A particle in a polyiamond of 25 triangles

·· ·· ▲A ·· ▲B ▼C ··
▼D ▲E ▼F ▲G ▼H ▲I ··
▲J ▼K ▲L ▼M ▲N ▼O ▲P
▼Q ▲R ▼S ▲T ▼U ·· ··
·· ▼V ▲W ▼X ▲Y ·· ··

These equilateral triangles of side 1 are joined along their common edges. Bound the lowest eigenvalue λ₁ of the continuum −∇² with hard walls. How much must be known about the higher levels?

Bounds are rounded outwards (lower ones down, upper ones up), and the tabulated levels μ are rounded down and Ritz values up. Gaps come from the printed bounds.

The area is 25√3/4, so Faber–Krahn gives λ₁ ≥ 1.678. Along the three lattice directions, chord lengths ℓ are at most (5, 4, 4) in L; (5, 4, 3) in M and S; (4, 4, 3) in K, N, O and T. Each chord costs at least π²/ℓ², |∇ψ|² is 2/3 of the three squared derivatives' sum, and no triangle, listed or not, has a smaller Σ1/ℓ² than the first, so λ₁ ≥ (2π²/3)(1/25 + 1/16 + 1/16) ≥ 1.085.

Crouzeix–Raviart functions are linear on each triangle and match only at edge midpoints. Their lowest level μ obeys μu = 16u − 4s, where s sums u over the other edges of an edge's two triangles. By Collatz–Wielandt, the largest s/u for any positive u on the 29 inner edges bounds μ from below:

edge | u | s | s/u ≤
AF | 37 | 59 + 71 = 130 | 3.514
BC | 10 | 32 | 3.200
BH | 32 | 10 + 65 + 37 = 112 | 3.500
DE | 35 | 59 + 65 = 124 | 3.543
EF | 59 | 37 + 35 + 65 + 71 = 208 | 3.526
EK | 65 | 35 + 59 + 50 + 86 = 230 | 3.539
FG | 71 | 37 + 59 + 65 + 90 = 251 | 3.536
GH | 65 | 32 + 71 + 90 + 37 = 230 | 3.539
GM | 90 | 71 + 65 + 99 + 84 = 319 | 3.545
HI | 37 | 32 + 65 + 33 = 130 | 3.514
IO | 33 | 37 + 55 + 25 = 117 | 3.546
JK | 50 | 65 + 24 + 86 = 175 | 3.500
JQ | 24 | 50 + 35 = 85 | 3.542
KL | 86 | 65 + 50 + 99 + 91 = 305 | 3.547
LM | 99 | 90 + 86 + 91 + 84 = 351 | 3.546
LS | 91 | 86 + 99 + 65 + 71 = 321 | 3.528
MN | 84 | 90 + 99 + 55 + 53 = 297 | 3.536
NO | 55 | 33 + 84 + 53 + 25 = 195 | 3.546
NU | 53 | 84 + 55 + 48 = 187 | 3.529
OP | 25 | 33 + 55 = 88 | 3.520
QR | 35 | 24 + 65 + 33 = 122 | 3.486
RS | 65 | 91 + 35 + 33 + 71 = 230 | 3.539
RV | 33 | 35 + 65 + 17 = 117 | 3.546
ST | 71 | 91 + 65 + 48 + 46 = 250 | 3.522
TU | 48 | 53 + 71 + 46 = 170 | 3.542
TX | 46 | 71 + 48 + 24 + 20 = 163 | 3.544
VW | 17 | 33 + 24 = 57 | 3.353
WX | 24 | 46 + 17 + 20 = 83 | 3.459
XY | 20 | 46 + 24 = 70 | 3.500

So μ ≥ 16 − 4×305/86 = 78/43, from KL. Liu's bound 1/λ₁ ≤ 1/μ + (0.1893h)² allows for what such functions miss on triangles of side h. With h = 1 it gives λ₁ ≥ 1.703. From above, take a continuous piecewise linear ψ with these values on the lattice with h = 1/2, where dots lie on the wall:

             ·       ·   ·   ·
           ·   ·   ·   1   ·
 ·   ·   ·   3   ·   3   ·
   ·   4   8  10   9   6   ·
     ·  10  15  16  12   6   ·
   ·   9  17  19  16   9   3   ·
 ·   6  14  18  17  10   ·   ·   ·
   ·   8  14  15  10   ·
     ·   7  10   8   ·
       ·   4   5   3   ·
         ·   ·   ·   ·   ·

With Σψ² = 3947 and Σψψ′ = 10214 over neighbouring pairs, λ₁ ≤ 32(11841 − 10214)/(11841 + 10214) ≤ 2.361. On finer meshes, the same two methods give:

h | edges | μ | lower | upper | gap/upper | time
1/2 | 133 | 2.069 | 2.031 | 2.352 | 14% | 10 ms
1/4 | 566 | 2.142 | 2.131 | 2.238 | 4.8% | 30 ms
1/8 | 2332 | 2.168 | 2.165 | 2.203 | 1.7% | 70 ms
1/16 | 9464 | 2.177 | 2.176 | 2.191 | 0.68% | 0.8 s (also bounding λ₂ to λ₅)

The finest mesh also proves λ₂ ≥ ρ = 4.54. For a normalized trial state u of energy Λ < ρ and a field σ with div σ = −Λu, let η² = ∫|σ − ∇u|². Lehmann–Goerisch gives 1/λ₁ ≤ 1/Λ + ρη²/(Λ²(ρ − Λ)).

degree | triangles | η² | lower | upper Λ | gap/upper | time
2 | 100 | 0.023 | 2.156 | 2.200 | 2.0% | 20 ms
4 | 100 | 0.0051 | 2.1769 | 2.18674 | 0.45% | 30 ms
2 | 212, graded | 0.00366 | 2.1798 | 2.1869 | 0.32% | 30 ms
4 | 324, graded | 2.5×10⁻⁵ | 2.183501 | 2.183550 | 0.0022% | 80 ms

Keep degree 4 without grading, whose lowest Ritz values are 2.1868, 4.564, 6.047 and 8.365. With n states, ρ must bound level n + 1 and exceed the n-th of these.

n | source of ρ | ρ | λ₁ ≥ | gap/2.1868
1 | two equal discs (Krahn–Szegő) | 3.35 | 2.172 | 0.68%
1 | h = 1/2 | 4.13 | 2.175 | 0.54%
1 | h = 1/4 | 4.41 | 2.176 | 0.49%
1 | h = 1/16 | 4.54 | 2.1769 | 0.45%
2 | h = 1/16 | 6.02 | 2.1787 | 0.37%
4 | h = 1/16 | 8.92 | 2.1799 | 0.32%